Two-electron density-matrix bounds for HPSH, (9e, 8o)

The model geometry is planar Cs, with these bond lengths in Å: P–S 2.10; P–H1 1.43; S–H2 1.35. Angles: H1–P–S 91°, H2–S–P 95°. Dihedral: H1–P–S–H2 180°. H is the Coulomb Hamiltonian of 9 electrons in the 8 natural orbitals of a ²A″ CASSCF/cc-pVDZ solution, with 12 inner orbitals (10 a′, 2 a″) kept full. This finite model is defined by its integrals in double precision, and its lower bounds say nothing about the continuum.

Orbitals (Cs labels; main atomic weights):
1 (a″): π(P–S); S 3p 86%, P 3p 13%
2 (a′): σ(P–H1, S–H2); S 3p 35%, H2 1s 23%, P 3p 20%
3 (a′): σ(P–S, P–H, S–H); P 3p 33%, S 3p 30%, H1 1s 23%
4 (a′): σ(P–S); S 3p 50%, P 3p 32%
5 (a″): π*(P–S); P 3p 86%, S 3p 13%
6 (a′): σ*(P–S); P 3p 47%, S 3p 38%
7 (a′): σ*(P–H1, S–H2); H1 1s 31%, H2 1s 23%, P 3p 20%
8 (a′): σ*(P–H1, S–H2); H2 1s 26%, P 3p 23%, S 3p 22%

The determinant Φ with occupations |22221000⟩ and unpaired spins up lies at −739.4202 hartree. E is H's lowest doublet eigenvalue, in millihartree (mEh) from there, and −E will be called the correlation energy. How closely does each positivity condition bound E, and what does it forbid?

Energy bounds are rounded outwards (lower ones down, upper ones up). The gaps and percentages that follow come from the printed numbers, and are rounded down where marked ≥.

⟨H⟩ is linear in the one- and two-electron density matrices (the moments), so its minimum under conditions that every state obeys is a lower bound, here certified in interval arithmetic. The minimizing moments are called the optimum. With annihilators a, occupations n = a†a and their total N, ⟨B†B⟩ ≥ 0 for any linear combination B of monomials aa (D), a†a† (Q) or a†a (G). For aaa (T1) or a†aa (T2), the three-electron terms cancel in ⟨B†B + BB†⟩ ≥ 0. With S_z = S = 1/2, the sum rules are ⟨X(N↑ − 5)⟩ = ⟨X(N↓ − 4)⟩ = ⟨XS₊⟩ = 0 for X = 1 or a†a. They fix 10 ↑↑, 20 ↑↓ and 6 ↓↓ electron pairs, and 3, 12 and 6 hole pairs. The 1,596 distinct moments fill blocks of these sizes.
operators | A′ | A″
D, Q, ΔS_z = 0 | 40 | 24
D, Q, ΔS_z = ±1 | 16 | 12
G, ΔS_z = 0 | 80 | 48
G, ΔS_z = ±1 | 40 | 24
T1, ΔS_z = ±1/2 | 120 | 104
T1, ΔS_z = ±3/2 | 26 | 30
T2, ΔS_z = ±1/2 | 408 | 328
T2, ΔS_z = ±3/2 | 120 | 104

H couples Φ by V = 116 mEh to a function with occupations |21121011⟩ that lies Δ = 1827 above it, so those two alone reach about Δ/2 − √(V² + Δ²/4) = −7.3. Full CI (1,148 ²A″ functions) gives a state Ψ with the leading weights |22221000⟩ 0.956, |21121011⟩ 0.0071, |22201200⟩ 0.0064, |12212100⟩ 0.0058, |22021020⟩ 0.0026, |20221020⟩ 0.0021 and occupations 1.990, 1.978, 1.975, 1.969, 1.008, 0.031, 0.026, 0.023. Ψ proves E ≤ −52.7654 and is numerically exact, so a lower bound's gap to that is its own slack. Among cheaper upper bounds, CISD (146 functions) gives −50.93, CISDT (484 functions) gives −51.35 and CISDTQ (900 functions) gives −52.737, with excitations counted by orbital occupations.

In the ladder, Pauli caps each spin orbital at one electron. An eigenvalue is the least value of a condition's mean square over B with coefficients of norm 1, and the last column has those below −10⁻⁵ of the next two conditions, at each optimum.
conditions | E ≥ | gap | gap over −E | seconds | eigenvalues
D | −4714 | 4661.2346 | 8834% | 2.7 | Q −3.5, G −16
D+Pauli | −2808 | 2755.2346 | 5222% | 2.3 | Q −1.0, G −6.3
DQ | −328 | 275.2346 | 522% | 2.2 | G −1.6, T1 −0.37
DG | −59.67 | 6.9046 | 13% | 3.6 | Q −0.019, T1 −0.016
DQG | −57.34 | 4.5746 | 8.7% | 3.6 | T1 −0.0041, T2 −0.0075
DQG+T1 | −53.859 | 1.0936 | 2.1% | 4.6 | T2 −0.0022
DQG+T2 | −52.8367 | 0.0713 | 0.14% | 35 | –
DQG+T1+T2 | −52.8367 | 0.0713 | 0.14% | 31 | –

D alone lets orbital 2 [σ(P–H1, S–H2)] hold 4.45 electrons, and Pauli closes 41% of the D gap.

The D+Pauli optimum violates Q, for example on orbitals 2 [σ(P–H1, S–H2)] and 4 [σ(P–S)]. For B = a†₂↑a†₄↑, B†B = (1−n₂↑)(1−n₄↑) = 1 − n₂↑ − n₄↑ + n₂↑n₄↑ has the rounded mean 0.000 in Ψ, but −0.878 in that optimum. In all, Q closes 90% of the D+Pauli gap. Imposing this inequality alone gives E ≥ −2802, or 0.2% of the gain from Q. All of Q on these 2 orbitals gives E ≥ −2768, or 1.6% of that gain.

The DQ optimum violates G, for example on orbitals 1 [π(P–S)], 4 [σ(P–S)] and 8 [σ*(P–H1, S–H2)]. Take B₁ = a†₁↑a₄↓ and B₂ = a†₁↑a₈↓.
rounded mean of | Ψ | DQ
B₁†B₁ = (1−n₁↑)n₄↓ = n₄↓ − n₁↑n₄↓ | 0.001 | 0.062
B₂†B₂ = (1−n₁↑)n₈↓ = n₈↓ − n₁↑n₈↓ | 0.000 | −0.025
B₁†B₂ = (1 − n₁↑)a†₄↓a₈↓ | 0.000 | −0.211
The last column's −0.025 for B₂ is already impossible, and the cross term makes it worse. For B = B₁ + B₂, ⟨B†B⟩ = 0.062 − 0.025 − 2×0.211 = −0.385, against 0.001 in Ψ. In all, G closes 98% of the DQ gap. Imposing this 2×2 block alone gains next to nothing. All of G on these 3 orbitals gives E ≥ −325, or 1.1% of the gain from G.

The DG optimum violates Q, for example on orbitals 4 [σ(P–S)] and 6 [σ*(P–S)]. Take B₁ = a†₆↑a†₆↓ and B₂ = a†₄↑a†₄↓.
rounded mean of | Ψ | DG
B₁†B₁ = (1−n₆↑)(1−n₆↓) = 1 − n₆↑ − n₆↓ + n₆↑n₆↓ | 0.9787 | 0.9759
B₂†B₂ = (1−n₄↑)(1−n₄↓) = 1 − n₄↑ − n₄↓ + n₄↑n₄↓ | 0.0076 | 0.0056
B₁†B₂ = a₆↓a₆↑a†₄↑a†₄↓ = a†₄↑a†₄↓a₆↓a₆↑ | −0.0800 | −0.0918
In the last column the cross term's size exceeds the Cauchy–Schwarz limit √(0.9759×0.0056) = 0.0739. For B = B₁ + 8B₂, ⟨B†B⟩ = 0.9759 + 64×0.0056 − 16×0.0918 = −0.1345, against 0.1851 in Ψ. In all, Q closes 34% of the DG gap. Imposing this 2×2 block alone gives E ≥ −59.63, or 1.7% of the gain from Q. All of Q on these 2 orbitals gives E ≥ −59.63, or 1.7% of that gain.

The DQG optimum violates T1, for example on orbitals 3 [σ(P–S, P–H, S–H)], 4 [σ(P–S)] and 7, 8 [σ*(P–H1, S–H2)]. Take B₁ = a₈↓a₇↓a₄↑ and B₂ = a₈↓a₇↓a₃↑ (braces are anticommutators).
rounded mean of | Ψ | DQG
{B₁†, B₁} = n₄↑n₇↓n₈↓ + (1−n₄↑)(1−n₇↓)(1−n₈↓) = 1 − n₄↑ − n₇↓ − n₈↓ + n₄↑n₇↓ + n₄↑n₈↓ + n₇↓n₈↓ | 0.0119 | 0.0122
{B₂†, B₂} = n₃↑n₇↓n₈↓ + (1−n₃↑)(1−n₇↓)(1−n₈↓) | 0.0030 | 0.0018
{B₁†, B₂} = [n₇↓n₈↓ − (1−n₇↓)(1−n₈↓)]a†₄↑a₃↑ = −(1 − n₇↓ − n₈↓)a†₄↑a₃↑ | 0.0051 | 0.0058
In the last column the cross term's size exceeds the Cauchy–Schwarz limit √(0.0122×0.0018) = 0.0047. For B = B₁ − 2B₂, ⟨B†B + BB†⟩ = 0.0122 + 4×0.0018 − 4×0.0058 = −0.0038, against 0.0035 in Ψ. In all, T1 closes 76% of the DQG gap. Imposing this 2×2 block alone gains next to nothing. All of T1 on these 4 orbitals gains next to nothing.

The DQG optimum violates T2, for example on orbitals 1 [π(P–S)] and 5 [π*(P–S)]. For B = a†₁↑a₅↓a₁↓, {B†, B} = (1−n₁↑)n₁↓n₅↓ + n₁↑(1−n₁↓)(1−n₅↓) = n₁↑ − n₁↑n₁↓ − n₁↑n₅↓ + n₁↓n₅↓ has the mean 0.0003 in Ψ, but −0.0005 in that optimum. In all, T2 closes 98% of the DQG gap. Imposing this inequality alone gains next to nothing. All of T2 on these 2 orbitals gives E ≥ −57.32, or 0.4% of the gain from T2.

The DQG+T1 optimum violates T2, for example on orbitals 1 [π(P–S)], 2 [σ(P–H1, S–H2)], 5 [π*(P–S)] and 8 [σ*(P–H1, S–H2)]. Take B₁ = a†₁↑a₈↓a₅↓ and B₂ = a†₁↑a₂↓a₁↓.
rounded mean of | Ψ | DQG+T1
{B₁†, B₁} = (1−n₁↑)n₅↓n₈↓ + n₁↑(1−n₅↓)(1−n₈↓) = n₁↑ − n₁↑n₅↓ − n₁↑n₈↓ + n₅↓n₈↓ | 0.97901 | 0.97859
{B₂†, B₂} = (1−n₁↑)n₁↓n₂↓ + n₁↑(1−n₁↓)(1−n₂↓) | 0.00035 | 0.00006
{B₁†, B₂} = [(1−n₁↑) + n₁↑]a†₅↓a†₈↓a₂↓a₁↓ = a†₅↓a†₈↓a₂↓a₁↓ | 0.00858 | 0.01173
In the last column the cross term's size exceeds the Cauchy–Schwarz limit √(0.97859×0.00006) = 0.00766. For B = B₁ − 57B₂, ⟨B†B + BB†⟩ = 0.97859 + 3249×0.00006 − 114×0.01173 = −0.16369, against 1.13804 in Ψ. In all, T2 closes 93% of the DQG+T1 gap. Imposing this 2×2 block alone gains next to nothing. All of T2 on these 4 orbitals gains next to nothing.

The optima's moments, here and above, are uncertified. In this selection, n with no arrow counts both spins, and S is an orbital's spin.
rounded mean of | Ψ | DQG+T1+T2 | DQG+T1 | DQG | DQ
n₁ | 1.990 | 1.990 | 1.989 | 1.986 | 1.406
n₂ | 1.978 | 1.978 | 1.978 | 1.976 | 1.472
n₃ | 1.975 | 1.975 | 1.973 | 1.972 | 1.463
n₄ | 1.969 | 1.968 | 1.967 | 1.965 | 1.553
n₅ | 1.008 | 1.008 | 1.009 | 1.011 | 1.102
n₆ | 0.031 | 0.031 | 0.033 | 0.037 | 0.690
n₇ | 0.026 | 0.026 | 0.027 | 0.028 | 0.694
n₈ | 0.023 | 0.023 | 0.024 | 0.025 | 0.620
a†₆↑a†₆↓a₄↓a₄↑ | −0.080 | −0.080 | −0.082 | −0.085 | −0.108
a†₇↑a†₇↓a₃↓a₃↑ | −0.051 | −0.052 | −0.051 | −0.062 | 0.076
a†₇↑a†₇↓a₂↓a₂↑ | −0.047 | −0.047 | −0.048 | −0.051 | −0.054
S₇·S₈ | −0.008 | −0.007 | −0.006 | −0.005 | 0.098
S₂·S₃ | −0.006 | −0.006 | −0.005 | −0.003 | 0.137

So −52.8367 ≤ E ≤ −52.7654. CISD provably holds at least 50.93/57.34 ≥ 88.8% of the correlation energy by DQG, and 50.93/52.8367 ≥ 96.3% by DQG+T1+T2.